Hyperradial lower bounds for the N–N–N trimer, with and without a three-body force

Three point particles, N–N–N (N is a nucleon with a spin-averaged force), are at rest in the continuum with no orbital angular momentum, symmetric in their positions. They have ħ²/2m = 20.735, and the model potential
v(r) = 600 exp(−4r) − 403 exp(−2r).
A three-body term W exp(−ρ²) depends on the hyperradius, ρ² = Σ|rᵢ − R|², where R is the centre of mass. Energies are in MeV and lengths in fm. Bound the ground-state energy E for W = −50, 0 and 20.

Bounds are rounded outwards (lower ones down, upper ones up), with Hall–Post levels rounded down and the K = 0 averages up. Gaps come from the printed numbers.

Pairs. With its coefficients rounded (the levels use them unrounded), an exact identity for the kinetic energy reads 27.65 (p₁₂² + p₁₃² + p₂₃²), with p₁₂ = (p₁ − p₂)/2 and likewise (Hall–Post). The pairs' lowest levels then give E ≥ 3 × (−4.84) = −14.52 for W ≥ 0, and a negative W can be added at its full depth.

The hyperradial bound. At fixed ρ, let U(ρ) be the lowest level of 20.735(ℒ² + 15/4)/ρ² + Σv, where the hyperangular Laplacian ℒ² is K(K + 4) on harmonics of degree K. Replacing that operator by U can only lower H, so E is above the lowest level of −20.735 d²/dρ² + U plus the three-body term. Truncating the harmonics would overestimate U. Instead, the harmonics left out lend their excess kinetic energy to the pairs, a share γ to each. With P the projector on those kept, v becomes the Schur complement [P(v + γ)⁻¹P]⁻¹ − γ, which underestimates U. Any fixed K fails far out. There one cuts a cap around each pair's collisions, with Neumann edges, and solves that pair alone, which holds for all larger ρ too. Below, the average over shapes is an uncertified overestimate of U, and the rest are lower bounds; a dash leaves it to the caps.
ρ | K = 0 average | K ≤ 6 | K ≤ 16 | K ≤ 36 | K ≤ 96 | caps
0.5 | 141.4 | 140.9 | 141.0 | 141.0 | 141.0 | −203.1
0.7 | −11.47 | −11.97 | −11.86 | −11.86 | −11.86 | −203.1
1 | −54.00 | −54.46 | −54.22 | −54.22 | −54.22 | −203.1
1.4 | −42.86 | −43.43 | −43.11 | −43.10 | −43.10 | −170.9
1.8 | −26.96 | −28.05 | −27.73 | −27.71 | −27.71 | −110.1
2.4 | −12.59 | −15.08 | −14.37 | −14.32 | −14.32 | −58.69
3.3 | −4.06 | – | −6.70 | −6.62 | −6.61 | −25.04
5 | −0.30 | – | −3.06 | −2.81 | −2.79 | −7.97
8 | 0.37 | – | – | −1.38 | −1.32 | −2.86
16 | 0.20 | – | – | – | −0.66 | −0.93
40 | 0.05 | – | – | – | – | −0.50
The well's bottom is at least −54.75, near ρ = 1.0. Concavity in v carries the bounds between grid points, and the radial problem uses a fine step function below them, or below the 15/4 term plus Σ min v where that is higher.

Lower bounds on E, each with its gap to the best upper bound (under Results), relative to that bound's size. Except for Hall–Post, a time covers only that row's new bounds on U, without the radial problem:
method | W = −50 | W = 0 | W = 20 | time
Hall–Post | −64.52 (245%) | −14.52 (15%) | −14.52 (34%) | 0.01 s
caps and min v | −113.3 (505%) | −106.3 (738%) | −103.7 (856%) | 5.1 s
K ≤ 6 | −27.56 (47%) | −25.3 (100%) | −24.7 (128%) | 2.0 s
K ≤ 16 | −18.93 (1.1%) | −12.92 (1.9%) | −11.11 (2.4%) | 2.6 s
K ≤ 36 | −18.90 (0.96%) | −12.87 (1.5%) | −11.04 (1.8%) | 4.2 s
K ≤ 96 | −18.90 (0.96%) | −12.87 (1.5%) | −11.04 (1.8%) | 12 s
At W = 0 the hyperradial bound passes Hall–Post at K ≤ 16.

Temple's bound is not used, as ⟨H²⟩ was not available in closed form. Upper bounds ⟨H⟩ come from sums of correlated Gaussians, each timed from an already tuned start:
W | Gaussians | ⟨H⟩ | time
−50 | 16 | −18.72 | 1 s
−50 | 48 | −18.72 | 14 s
0 | 16 | −12.68 | 1.2 s
0 | 48 | −12.68 | 12 s
20 | 16 | −10.85 | 1.1 s
20 | 48 | −10.85 | 15 s

Results. The deepest pair is in [−0.4632, −0.4631]. For W = −50, −18.90 ≤ E ≤ −18.72 (the trial state's rms ρ is 1.91); a function of ρ alone reaches −18.0. For W = 0, −12.87 ≤ E ≤ −12.68 (the trial state's rms ρ is 2.23); a function of ρ alone reaches −11.7. For W = 20, −11.04 ≤ E ≤ −10.85 (the trial state's rms ρ is 2.39); a function of ρ alone reaches −9.8.